Ground-state bootstrap of a ring of quartic oscillators with one diagonal

On the whole of ℝ⁴, with ħ = 1, H = ½(p_x² + p_y² + p_z² + p_w²) + V and
  V = 0.25(x⁴ + y⁴ + z⁴ + w⁴) + 3(x²w² + x²y² + x²z² + y²z² + z²w²) − 0.5x².
Bound the ground energy E₀ on both sides.

Bounds, including derived ones, are rounded outwards (lower ones down, upper ones up). Widths, growth factors and percentages come from the printed numbers, and keep two significant digits.

Expanded, V = 0.25x⁴ + 3x²y² + 3x²z² + 3x²w² + 0.25y⁴ + 3y²z² + 0.25z⁴ + 3z²w² + 0.25w⁴ − 0.5x². The ground state is invariant under w → −w, z → −z, y → −y, x → −x and (y, w) → (w, y). The partial derivatives of V are
  V_x = x³ + 6xy² + 6xz² + 6xw² − x
  V_y = 6x²y + y³ + 6yz²
  V_z = 6x²z + 6y²z + z³ + 6zw²
  V_w = 6x²w + 6z²w + w³
Stationarity, ⟨[H, O]⟩ = 0, gives
  O = xp_x: ⟨p_x²⟩ = ⟨x⁴⟩ + 6⟨x²y²⟩ + 6⟨x²z²⟩ + 6⟨x²w²⟩ − ⟨x²⟩
  O = yp_y: ⟨p_y²⟩ = 6⟨x²y²⟩ + ⟨y⁴⟩ + 6⟨y²z²⟩
  O = zp_z: ⟨p_z²⟩ = 6⟨x²z²⟩ + 6⟨y²z²⟩ + ⟨z⁴⟩ + 6⟨z²w²⟩
So E₀ = ⟨ε⟩, with ε = 0.75x⁴ + 9x²y² + 9x²z² + 9x²w² + 0.75y⁴ + 9y²z² + 0.75z⁴ + 9z²w² + 0.75w⁴ − x².

Every state has ⟨O†O⟩ ≥ 0, and the ground state also has ⟨O†[H, O]⟩ ≥ 0, as O cannot lower its energy. For O = ∂_x + W, with a polynomial W, these are ⟨P⟩ ≥ 0 and ⟨N⟩ ≥ 0, where
  P = xV_x + W² − W_x, N = ½V_xx − 2WV_x + 0.5|∇W|², and likewise in the other variables.

From below:
  O = ∂_x + 0.8x: P₁ = x⁴ + 6x²y² + 6x²z² + 6x²w² − 0.36x² − 0.8
  O = ∂_y + 1.1y: P₂ = 6x²y² + y⁴ + 6y²z² + 1.21y² − 1.1
  O = ∂_z + 1.3z: P₃ = 6x²z² + 6y²z² + z⁴ + 6z²w² + 1.69z² − 1.3
  O = ∂_w + 1.1w: P₄ = 6x²w² + 6z²w² + w⁴ + 1.21w² − 1.1
  ε − 0.5P₁ − 0.5P₂ − 0.5P₃ − 0.5P₄ = 0.25x⁴ + 3x²y² + 3x²z² + 3x²w² + 0.25y⁴ + 3y²z² + 0.25z⁴ + 3z²w² + 0.25w⁴ − 0.82x² − 0.605y² − 0.845z² − 0.605w² + 2.15
This equals 1.37 + 2.66x²y² + 2.53x²z² + 2.65y²z² + 2.66x²w² + 2.65z²w² + vᵀGv, where the positive pivots of G's Gaussian elimination show that it is a sum of squares:
  v = (w², z², y², x², 1), G = [0.25, 0.175, 0, 0.17, −0.3025; 0.175, 0.25, 0.175, 0.235, −0.4225; 0, 0.175, 0.25, 0.17, −0.3025; 0.17, 0.235, 0.17, 0.25, −0.41; −0.3025, −0.4225, −0.3025, −0.41, 0.78], pivots ≈ 0.25, 0.13, 0.0098, 0.017, 0.048
Hence E₀ ≥ 1.37.

From above:
  O = ∂_x + 4.1x: N₅ = −8.2x⁴ − 49.2x²y² − 49.2x²z² − 49.2x²w² + 9.7x² + 3y² + 3z² + 3w² + 7.905
  O = ∂_y + 3.6y: N₆ = −43.2x²y² − 7.2y⁴ − 43.2y²z² + 3x² + 1.5y² + 3z² + 6.48
  O = ∂_z + 4.3z: N₇ = −51.6x²z² − 51.6y²z² − 8.6z⁴ − 51.6z²w² + 3x² + 3y² + 1.5z² + 3w² + 9.245
  O = ∂_w + 3.6w: N₈ = −43.2x²w² − 43.2z²w² − 7.2w⁴ + 3x² + 3z² + 1.5w² + 6.48
  −ε − 0.12N₅ − 0.14N₆ − 0.12N₇ − 0.14N₈ = 0.234x⁴ + 2.952x²y² + 3.096x²z² + 2.952x²w² + 0.258y⁴ + 3.24y²z² + 0.282z⁴ + 3.24z²w² + 0.258w⁴ − 1.364x² − 0.93y² − 1.38z² − 0.93w² − 3.8724
This equals −6 + 2.63x²y² + 2.63x²z² + 2.92y²z² + 2.63x²w² + 2.92z²w² + vᵀGv:
  v = (w², z², y², x², 1), G = [0.258, 0.16, 0, 0.161, −0.465; 0.16, 0.282, 0.16, 0.233, −0.69; 0, 0.16, 0.258, 0.161, −0.465; 0.161, 0.233, 0.161, 0.234, −0.682; −0.465, −0.69, −0.465, −0.682, 2.1276], pivots ≈ 0.26, 0.18, 0.12, 0.020, 0.14
Hence E₀ ≤ 6.

Give weight 1 to x, y, z and w and weight 2 to each momentum. Both conditions, for all O up to a total weight, and stationarity, for products of two such O, form a semidefinite program in the moments. Its least and greatest ⟨H⟩ bound E₀, and its duals are checked exactly. The width between the bounds is relative to the zero-point energy, E₀ − min V ≈ 3.17.

constraints | free moments | lower | upper | width | seconds
⟨V⟩ with position moments only | 10 | −0.2501 | none | — | 0.05
weight 2, without ⟨O†[H, O]⟩ ≥ 0 | 10 | 1.44 | none | — | 0.1
weight 2 (19 operators) | 10 | 1.44 | 5.63 | 1.3 | 0.2
weight 3 (55 operators) | 27 | 2.910 | 3.08 | 0.054 | 0.6
weight 4 (140 operators) | 60 | 2.92270 | 2.9255 | 8.8×10⁻⁴ | 2
weight 5 (316 operators) | 127 | 2.9229075 | 2.922925 | 5.5×10⁻⁶ | 7
weight 6 (660 operators) | 245 | 2.92290917 | 2.92290930 | 4.1×10⁻⁸ | 83

Trial states give E₀ ≤ 2.985 (Hartree product) and E₀ ≤ 2.92290921 (15 oscillator states a variable). The bootstrap's upper bound passes the first at weight 4.

With constraints left out at weight 4, each bound's distance from the opposite end of the best interval, [2.92290917, 2.92290921], grows by the factor in brackets:

restriction | lower | upper
no product of two momenta | 2.9214 (×7.2) | 2.9257 (×1.1)
no O above weight 2 mixes three variables | 2.92265 (×1.2) | 2.934 (×4.3)
⟨O†O⟩ only without momenta | 2.31 (×2900) | 3.28 (×140)
⟨O†[H, O]⟩ ≥ 0 only to weight 3, stationarity kept | 2.910 (×62) | 3.08 (×61)
⟨O†O⟩ only to weight 3 | 2.911 (×57) | 2.978 (×21)

The same constraints bound other means. The further columns are uncertified.

mean of | certified at weight 4 | a loose optimum at weight 2, without ⟨O†[H, O]⟩ ≥ 0 | Hartree product state
x² | [0.2580, 0.2599] | 0.6165 | 0.24
y² | [0.2756, 0.2767] | 0.46 | 0.27
z² | [0.2259, 0.2272] | 0.39 | 0.22
x²y² | [0.06140, 0.06173] | 0 within 10⁻⁴ | 0.065
z²w² | [0.05498, 0.05529] | 0 within 10⁻⁴ | 0.058
y²w² | [0.0779, 0.0794] | 0.54 | 0.071
x⁴ | [0.2015, 0.2047] | 1.022 | 0.17
p_x² | [0.9969, 1.0001] | 0.41 | 1.03

The loose optimum has ⟨x⁴⟩/⟨x²⟩² = 2.69, while the true ratio is in [2.983, 3.076]. O = y − 0.13x²y − 0.01y³ − 0.11yz² + 0.03yw² has zero mean, ⟨O[H, O]⟩ ≤ 0.4487 and ⟨O²⟩ ≥ 0.249, so E₁ − E₀ ≤ 1.803 (diagonalization gives 1.793). A Gaussian with variances 0.24, 0.26, 0.22 and 0.26 gives E₀ ≤ 2.9875, above the best upper bound by 2.0% of the zero-point energy.